Consistent marginals for the XY chain in a transverse field

Each site n ∈ ℤ has a spin ½, with Pauli matrices Xₙ, Yₙ, Zₙ, and

H = Σₙ [−XₙXₙ₊₁ − 0.5 YₙYₙ₊₁ − 1.5 Zₙ].

Bound the ground-state energy per site, e, by requiring a cluster's density matrix to look translation invariant.

Gaps and percentages come from the printed, rounded numbers.

On sites 1, 2, 3, sharing each term equally among its copies gives

K = −(1/2) (X₁X₂ + X₂X₃ + Z₁ + Z₂ + Z₃) − (1/4) (Y₁Y₂ + Y₂Y₃),

whose translates add up to H. The sectors of K begin at −√10/2 ≈ −1.58114 for even parity of the number of steps down from all spins up and −√10/2 ≈ −1.58114 for odd. So e ≥ −1.58114 (bounds are verified and rounded outwards). Averaged over translations, the true state has the same reduced density matrix (marginal) on sites 1, 2 and on 2, 3, and minimizing ⟨K⟩ under that condition raises the bound to −1.57736. To see what matters, each row below requires one more operator to have the same mean on all its copies in the cluster. Each was picked for its gain and simplicity, from up to 13 tried at that step.

operator | copies' means in the previous optimal density matrix | e ≥ | part of the full gain so far
Zₙ | 0.70, 0.46, 0.70 | −1.57736 | 100%

The multipliers of these conditions add terms that cancel between translates. Rounded, they give the certificate

K′ = −0.5 X₁X₂ − 0.5 X₂X₃ − 0.25 Y₁Y₂ − 0.25 Y₂Y₃ − 0.35 Z₁ − 0.8 Z₂ − 0.35 Z₃.

On ↑↑↑, ↑↓↓, ↓↑↓, ↓↓↑ the matrix is [[−1.5, −0.25, 0, −0.25], [−0.25, 0.8, −0.75, 0], [0, −0.75, −0.1, −0.75], [−0.25, 0, −0.75, 0.8]]. The sectors of K′ begin at −1.57736 for even parity and −1.531 for odd. The lowest is a root of 50λ³ + 40λ² − 119λ − 91. So e ≥ −1.57736.

On sites 1…4, equal shares give −1.5925, and equal marginals on 1, 2, 3 and on 2, 3, 4 give −1.5745.

operator | copies' means in the previous optimal density matrix | e ≥ | part of the full gain so far
Zₙ | 0.69, 0.27, 0.27, 0.69 | −1.5746 | 99%

Rounded, the multipliers of these conditions give

K″ = −0.34 X₁X₂ − 0.32 X₂X₃ − 0.34 X₃X₄ − 0.16 Y₁Y₂ − 0.18 Y₂Y₃ − 0.16 Y₃Y₄ − 0.24 Z₁ − 0.51 Z₂ − 0.51 Z₃ − 0.24 Z₄.

The sectors of K″ begin at −1.57554 for even parity and −1.542 for odd. So e ≥ −1.5756. The last row's −1.5746 uses the multipliers before rounding, and the full −1.5745 uses all the conditions, in separate certificates.

Matrix-product states of bond dimension χ give e ≤ −1.5650 (χ = 2 to 32). The best product state found has −1.56250, so the correlation energy is about 0.00250. The table's three lower bounds impose no condition, equal means for the terms of H, and equal marginals. The gap from the third to −1.5650 is given relative to the correlation energy.

cluster | states | no condition | terms of H | marginals | gap | time
1, 2 | 4 | −1.58114 | −1.58114 | −1.58114 | 646% | 0.4 s
1, 2, 3 | 8 | −1.58114 | −1.57736 | −1.57736 | 494% | 0.03 s
1…4 | 16 | −1.5925 | −1.5745 | −1.5745 | 380% | 0.02 s
1…5 | 32 | −1.592 | −1.5723 | −1.5723 | 292% | 0.03 s
1…6 | 64 | −1.589 | −1.5707 | −1.5707 | 228% | 0.06 s
1…7 | 128 | −1.587 | −1.5696 | −1.5696 | 184% | 0.6 s

Hence −1.5696 ≤ e ≤ −1.5650. The lower bound comes from the marginals on sites 1…7, by a separate certificate that is not printed. On sites 1…7, operators outside H add nothing to the digits of −1.5696.

uncertified mean | optimum on 3 spins | on 7 | trial state
XₙXₙ₊₁ | 0.333 | 0.360 | 0.367
YₙYₙ₊₁ | −0.244 | −0.130 | −0.097
Zₙ | 0.911 | 0.850 | 0.831

The optimum has entropy under 0.01 bits on sites 1, 2, 3 but 0.26 on 1, 2, a drop that no translation-invariant state can have. On 1…7 the drop is 0.38 bits.

With coefficient g on O = Zₙ, equal marginals within sites 1…6 and freshly optimized trial states with χ ≤ 16 give:

g | e ≥ | e ≤ | product state | gap | ⟨O⟩ at the optimum | in the trial state
−0.375 | −1.0989 | −1.0916 | −1.0352 | 13% | 0.147 | 0.151
−0.75 | −1.190 | −1.177 | −1.141 | 36% | 0.305 | 0.311
−1.5 | −1.5707 | −1.5650 | −1.56250 | 228% | 0.857 | 0.831
−2.25 | −2.28200 | −2.28139 | −2.25000 | 1.9% | 0.980 | 0.982
−3 | −3.02231 | −3.02218 | −3.00000 | 0.59% | 0.991 | 0.992